Seven protons and nine neutrons in the 0g9/2 shell with J = 0 and J = 2 pairing: bounds on the lowest I = 1, T = 1 level

Seven protons and nine neutrons occupy one j = 9/2 orbit, a finite basis of 20 states, as in the simplest model of ⁹⁶Ag on a ⁸⁰Zr core. In MeV,
H = −n₀ − 0.5 n₂,
where n_J counts the pairs of angular momentum J = 0, …, 9 (isospin 1 for even J, 0 for odd). Bound E, the lowest of the four levels with total spin I = 1 and isospin T = 1.

Bounds are rounded outwards (lower ones down, upper ones up). Gaps and percentages come from the printed numbers.

⟨H⟩ depends only on the mean n_J ≥ 0, so minimizing it under any conditions that every state obeys bounds E from below. There are 16·15/2 = 120 pairs, so E ≥ 120·(−1) = −120. Written as a sum over pairs, T² fixes Y = n₀ + n₂ + n₄ + n₆ + n₈ at T(T + 1)/2 + 3·16·14/8 = 85. Likewise I² fixes X = 2 n₁ + 6 n₂ + 12 n₃ + 20 n₄ + 30 n₅ + 42 n₆ + 56 n₇ + 72 n₈ + 90 n₉ at I(I + 1) + 16·14·j(j + 1) = 2 + 5544 = 5546. These sum rules give −51.73, at n₀ = 931/18, n₈ = 599/18 and n₉ = 35.

The square of the rank-k multipole operator (k = 2, …, 9) can't be negative. Recoupled into pairs, it is G_k = 16 + 2 Σ R_k(J) n_J ≥ 0, with R_k(J) = −10(−1)^J{9/2 9/2 J; 9/2 9/2 k} (a 6j symbol). The isovector one (k ≥ 1) is G′_k = 48 + 2 (Σ_(J even) − 3 Σ_(J odd)) R_k(J) n_J ≥ 0. The four holes form pairs too. In a channel of w = 2J + 1 (singlet) or 3(2J + 1) (triplet) states, reordering the operators counts h_J = n_J + w(1 − 2·16/20) ≥ 0 of them, so n₀ ≥ 9/5, n₁ ≥ 9/5, n₂ ≥ 9, n₃ ≥ 21/5, n₄ ≥ 81/5, n₅ ≥ 33/5, n₆ ≥ 117/5, n₇ ≥ 9, n₈ ≥ 153/5 and n₉ ≥ 57/5. The SO(5) quasi-spin Casimir gives n₀ = [(16 − v)(10 − v)/4 + t(t + 1) − 2]/10 at seniority v and reduced isospin t. State counting allows (v, t) = (2, 0) and (4, 1), with n₀ = 13/5 and 9/5, so n₀ ≤ 13/5.

Of these 28 inequalities the minimum violates 17. Each step imposes the violated one that raises the bound most. Only the closest runners-up are named, and bounds come from the unrounded minima.
1. G′₉ = 48 − (92378 n₀ + 226746 n₁ + 50388 n₂ + 81396 n₃ + 11628 n₄ + 11628 n₅ + 969 n₆ + 513 n₇ + 19 n₈ + 3 n₉)/46189 is −55.5 there. Imposing G′₉ ≥ 0 gives E ≥ −23.51, at n₀ ≈ 23.50, n₆ ≈ 28.06, n₇ = 35 and n₈ ≈ 33.44. In its place, G₉ (which was −87) would give −25.53, G₃ (which was −99) would give −28.41 and n₀ ≤ 13/5 would give −29.40.
2. G₉ = 16 − (92378 n₀ − 75582 n₁ + 50388 n₂ − 27132 n₃ + 11628 n₄ − 3876 n₅ + 969 n₆ − 171 n₇ + 19 n₈ − n₉)/46189 is −31.5 there. Imposing G₉ ≥ 0 gives E ≥ −11.79, at n₀ ≈ 11.78, n₃ = 181/18, n₅ = 449/18, n₆ ≈ 19.83 and n₈ ≈ 53.39. In its place, n₁ ≥ 9/5 would give −19.02, n₃ ≥ 21/5 would give −19.80 and n₄ ≥ 81/5 would give −21.72.
3. Imposing n₄ ≥ 81/5 gives E ≥ −9.95, at n₀ ≈ 9.95, n₁ ≈ 3.32, n₄ = 81/5, n₅ ≈ 30.62, n₇ ≈ 1.06 and n₈ ≈ 58.85. In its place, n₀ ≤ 13/5 would give −11.17.
4. Imposing n₀ ≤ 13/5 gives E ≥ −9.34, at n₀ = 13/5, n₂ ≈ 13.47, n₃ ≈ 11.45, n₄ = 81/5, n₅ ≈ 15.20, n₈ ≈ 52.73 and n₉ ≈ 8.35. In its place, n₂ ≥ 9 would give −9.55.
5. Imposing n₆ ≥ 117/5 gives E ≥ −9.12, at n₀ = 13/5, n₂ ≈ 13.03, n₃ ≈ 13.41, n₄ = 81/5, n₅ ≈ 1.43, n₆ = 117/5, n₈ ≈ 29.77 and n₉ ≈ 20.15. In its place, G₃ (which was −16) would give −9.21.
6. G′₁ = 48 − (198 n₀ − 570 n₁ + 174 n₂ − 450 n₃ + 118 n₄ − 234 n₅ + 30 n₆ + 78 n₇ − 90 n₈ + 486 n₉)/99 is −14.0 there. Imposing G′₁ ≥ 0 gives E ≥ −8.46, at n₀ = 13/5, n₂ ≈ 11.72, n₃ ≈ 10.16, n₄ = 81/5, n₅ ≈ 7.11, n₆ = 117/5, n₈ ≈ 31.08 and n₉ ≈ 17.73. In its place, n₈ ≥ 153/5 would give −8.70.
7. Imposing n₁ ≥ 9/5 gains nothing, but moves the minimum to n₀ = 13/5, n₁ = 9/5, n₂ ≈ 11.72, n₃ ≈ 4.47, n₄ = 81/5, n₅ ≈ 11.87, n₆ = 117/5, n₈ ≈ 31.08 and n₉ ≈ 16.86.
8. Imposing n₇ ≥ 9 gains nothing, but moves the minimum to n₀ = 13/5, n₁ = 9/5, n₂ ≈ 11.72, n₃ ≈ 5.29, n₄ = 81/5, n₅ ≈ 5.70, n₆ = 117/5, n₇ = 9, n₈ ≈ 31.08 and n₉ ≈ 13.21.
9. Imposing n₅ ≥ 33/5 gains nothing, but moves the minimum to n₀ = 13/5, n₁ ≈ 2.14, n₂ ≈ 11.72, n₃ ≈ 4.21, n₄ = 81/5, n₅ = 33/5, n₆ = 117/5, n₇ = 9, n₈ ≈ 31.08 and n₉ ≈ 13.05.
Now all 28 hold, and G′₉ and n₁ ≥ 9/5 are no longer tight. The linear program's multipliers give a certificate, in which no term after the first is negative in this sector. Using Σ n_J = 120,
H = −1861/220 + (13/33) h₄ + (5/11) (13/5 − n₀) + (5/22) h₆ + (3/64) G′₁ − (15/88) (Y − 85) + (1/176) (X − 5546) ≥ −1861/220.
Leaving out one group at a time, the linear program falls to −9.01 without the hole pairs, to −8.65 without seniority and to −8.47 without the G′_k, and can spare the even-rank G_k or the odd-rank G_k.

Trial states in this sector bound E from above. One of greatest G₂, with n_J ≈ 1.89, 2.20, 11.15, 4.73, 16.92, 6.67, 23.44, 9.00, 31.60, 12.40, gives E ≤ −7.46. The best I = 1, T = 1 vector in 86 determinants (90 ms), with n_J ≈ 1.84, 2.06, 11.38, 4.70, 16.72, 6.87, 23.49, 9.05, 31.58, 12.33, gives E ≤ −7.52. The best vector's excess of 0.94 MeV over −8.46 comes from the certificate's terms (multiplier times value in the unrounded state), led by (3/64)·7.77 for G′₁ (39%), (5/11)·0.765 for (13/5 − n₀) (37%), (13/33)·0.517 for h₄ (22%) and (5/22)·0.0871 for h₆ (2%).

For O of the form a†a†a† (T1) or a†a†a (T2), the three-body terms of O†O + OO† ≥ 0 cancel, which leaves 49 matrix conditions on the n_J, of size ≤ 10. Step 9 violates eleven, above all T2 at rank 9/2 and isospin 1/2. With all 49, a minimum (uncertified) has n_J ≈ 2.60, 2.25, 11.17, 4.34, 16.26, 6.60, 23.86, 9.00, 31.11, 12.82.
conditions | E ≥ | gap | time
sum rules | −51.73 | 4858% | <1 ms
linear program | −8.46 | 103% | 3 ms
+ T1 | −8.46 | 103% | 20 ms
+ T2 | −8.19 | 74% | 70 ms
Gaps to the upper bound are shares of the 0.91 MeV of binding below −6.61, the mean energy of all T = 1 states. So −8.19 ≤ E ≤ −7.52 MeV, with the lower bound from the T2 row, whose own certificate isn't printed.

Nearby spins have these numbers of levels, two lower bounds and upper bound.
I | levels | linear program | + T1, T2 | E ≤
1 | 4 | −8.46 | −8.19 | −7.52
2 | 4 | −8.51 | −8.26 | −7.85
3 | 7 | −8.41 | −8.17 | −7.47
4 | 6 | −8.45 | −8.21 | −7.44
5 | 8 | −8.30 | −8.10 | −7.35
6 | 7 | −8.33 | −8.11 | −7.46
7 | 8 | −8.16 | −7.98 | −7.36
8 | 6 | −8.16 | −7.94 | −7.47
The lowest T = 1 level lies at or below −7.85. Run on all 15 possible spins, listed or not, the linear program leaves I ≤ 9 for it, the least bound among the rest being −7.49 at I = 10. Adding T1 and T2 leaves I ≤ 8, the least bound among the rest being −7.79 at I = 9.